Ising model on the ruby lattice, with J₁, J₂, W and h

The infinite ruby lattice has sites (−1,−1), (2,−1), (1,1), (3,1), (−1,2), (1,3), repeated with periods (5,0) and (0,5), with metric R² = x² + xy + y². Each site has a spin σ = ±1, and H = Σ J σᵢσⱼ + Σ W σᵢσⱼσₖ − Σ h σᵢ, counting each pair once, with couplings labelled by symmetry class. W acts on every image of the equilateral triangle (1,1), (3,1), (1,3) (1/3 per site).

class | R² | example | pairs per site
1 | 3 | (2,−1) to (1,1) | 1
2 | 4 | (1,1) to (3,1) | 1

Bound the ground-state energy per site, E₀, for (J₁, J₂, W, h) = (−4, 2, 1, 2), (5, 1, −2, 8) and (5, 1, 2, 1).

With spatial averages M = ⟨σ⟩, C = ⟨σᵢσⱼ⟩ and T = ⟨σᵢσⱼσₖ⟩, the energy per site is E = J₁C₁ + J₂C₂ + (1/3)WT − hM. An inequality that holds in every state of a small cluster can be averaged over all the cluster's symmetry images. That makes it a linear constraint on these moments in any configuration, periodic or not. Below, a, b, c, … are the values on a cluster's sites, in order, and brackets give the classes of their pairs. Each step adds a constraint that the last optimum violates, and minimizes E again. The steps were picked from a wider search, with the final certificate known.

For (−4, 2, 1, 2), E = −2M − 4C₁ + 2C₂ + (1/3)T. Term by term, E ≥ −25/3 at the moments (M, C₁, C₂, T) = (1, 1, −1, −1).
On the pair a (1,1), b (3,1) [in class 2], L₁ = ⟨(1−a)(1−b)⟩ = 1 − 2M + C₂ ≥ 0. It was −2 at the last optimum; now linear programming gives E ≥ −19/3 at (0, 1, −1, −1).
On the equilateral triangle a (1,1), b (3,1), c (1,3) [all pairs in class 2], ⟨(a+b+c)²⟩ = 3 + 6C₂ ≥ 1, as the sum is odd, so L₂ = 1 + 3C₂ ≥ 0. It was −2; now E ≥ −17/3 at (1/3, 1, −1/3, −1).
The certificate is E + 17/3 = L₁ + (1/3)L₂ + 4(1 − C₁) + (1/3)(1 + T), in which no term is negative. From above, a search of periodic cells suggests σ = −1 only where x − y ≡ 0 mod 3 (18-site cell). Per cell 0 of 18 and 12 of 18 pairs are antiparallel, which matches the optimum, so E₀ = −17/3.
Relative to the ordering energy (a uniformly random configuration’s energy minus this one’s), 17/3, the gap went 47%, 12%, 0, and dropping one constraint reopens it to 24% (L₁) or 12% (L₂). For general couplings the multipliers are h/2 on L₁, (2J₂ − h)/6 on L₂, −J₁ on (1 − C₁) and W/3 on (1 + T). Varying h alone, the proof holds for 0 ≤ h ≤ 4.

For (5, 1, −2, 8), E = −8M + 5C₁ + C₂ − (2/3)T. With L₁ and L₂, E ≥ −38/3 at (1, −1, 1, 1).
On (2,−1), (1,1) [in class 1], L₃ = ⟨(1−a)(1−b)⟩ = 1 − 2M + C₁ ≥ 0. It was −2; now E ≥ −6 at (0, −1, −1/3, 1).
On (1,1), (3,1), (1,3) [all pairs in class 2; abc in T], L₄ = ⟨(1−a)(1−b)(1−c)⟩ = 1 − 3M + 3C₂ − T ≥ 0. It was −1; now E ≥ −17/3 at (0, −1, 0, 1).
On a (1,−4), b (3,−4), c (−1,−3), d (4,−3), e (1,−2), f (−3,−1), g (−1,−1), k (2,−1), l (4,−1), m (−4,1), o (−2,1), p (1,1), r (3,1), s (−1,2), t (−4,3), u (1,3), v (−3,4), w (−1,4), add these lines, whose means follow the arrows:
  2(ac + bd + fm + lr + tv + uw) + eg + ek + go + kp + os + ps → 18C₁
  −2(abe + cfg + dkl + mot + pru + svw) → −12T
Over 2¹⁸ states the least sum is −26, so L₅ = 13 + 9C₁ − 6T ≥ 0. It was −2; now E ≥ −50/9 at (0, −1, −1/9, 2/3).
The certificate is E + 50/9 = (7/2)L₃ + (1/3)L₄ + (1/18)L₅ + (1 + C₁). Take σ = −1 only where 10x + y ≡ 1, 2, 3, 4, 6, 7, 13, 16, 19, 22, 28, 29 mod 30 (36-site cell). Per cell 36 of 36 and 20 of 36 pairs are antiparallel, which matches the optimum, so E₀ = −50/9.
Relative to the ordering energy, 50/9, the gap went 128%, 8.0%, 2.0%, 0, and dropping one constraint reopens it to 124% (L₃), 4.0% (L₄) or 2.0% (L₅). As T = 2/3 − (1/6)L₅ + (3/2)(1 + C₁), any configuration within ε of E₀ has 2/3 − 3ε ≤ T ≤ 2/3 + (3/2)ε.

For (5, 1, 2, 1), E = −M + 5C₁ + C₂ + (2/3)T. With L₁ to L₅, E ≥ −6 at (0, −1, −1/3, −1).
On the sites of L₄, L₆ = ⟨(1+a)(1+b)(1+c)⟩ = 1 + 3M + 3C₂ + T ≥ 0. It was −1; now E ≥ −17/3 at (0, −1, 0, −1).
On the sites of L₅, add:
  2(ac + bd + fm + lr + tv + uw) + eg + ek + go + kp + os + ps → 18C₁
  2(abe + cfg + dkl + mot + pru + svw) → 12T
Over 2¹⁸ states the least sum is −26, so L₇ = 13 + 9C₁ + 6T ≥ 0. It was −2; now E ≥ −50/9 at (0, −1, −1/9, −2/3).
The certificate is E + 50/9 = L₃ + (1/3)L₆ + (1/18)L₇ + (7/2)(1 + C₁). Take σ = −1 only where 10x + y ≡ 1, 2, 4, 7, 8, 11, 13, 14, 16, 17, 28, 29 mod 30 (36-site cell). Per cell 36 of 36 and 20 of 36 pairs are antiparallel, which matches the optimum, so E₀ = −50/9.
Relative to the ordering energy, 50/9, the gap went 8.0%, 2.0%, 0, and dropping one constraint reopens it to 8.0% (L₃), 4.0% (L₆) or 2.0% (L₇). The simpler choice of σ = −1 only where y ≡ 1, 4, 7, 8 mod 10 (12-site cell) has moments (0, −1, −1/3, 0), so the certificate's nonzero term is L₇ = 4, and it lies (1/18)·4 = 2/9 above the lower bound.

The searches whose results were kept took 0.8 s.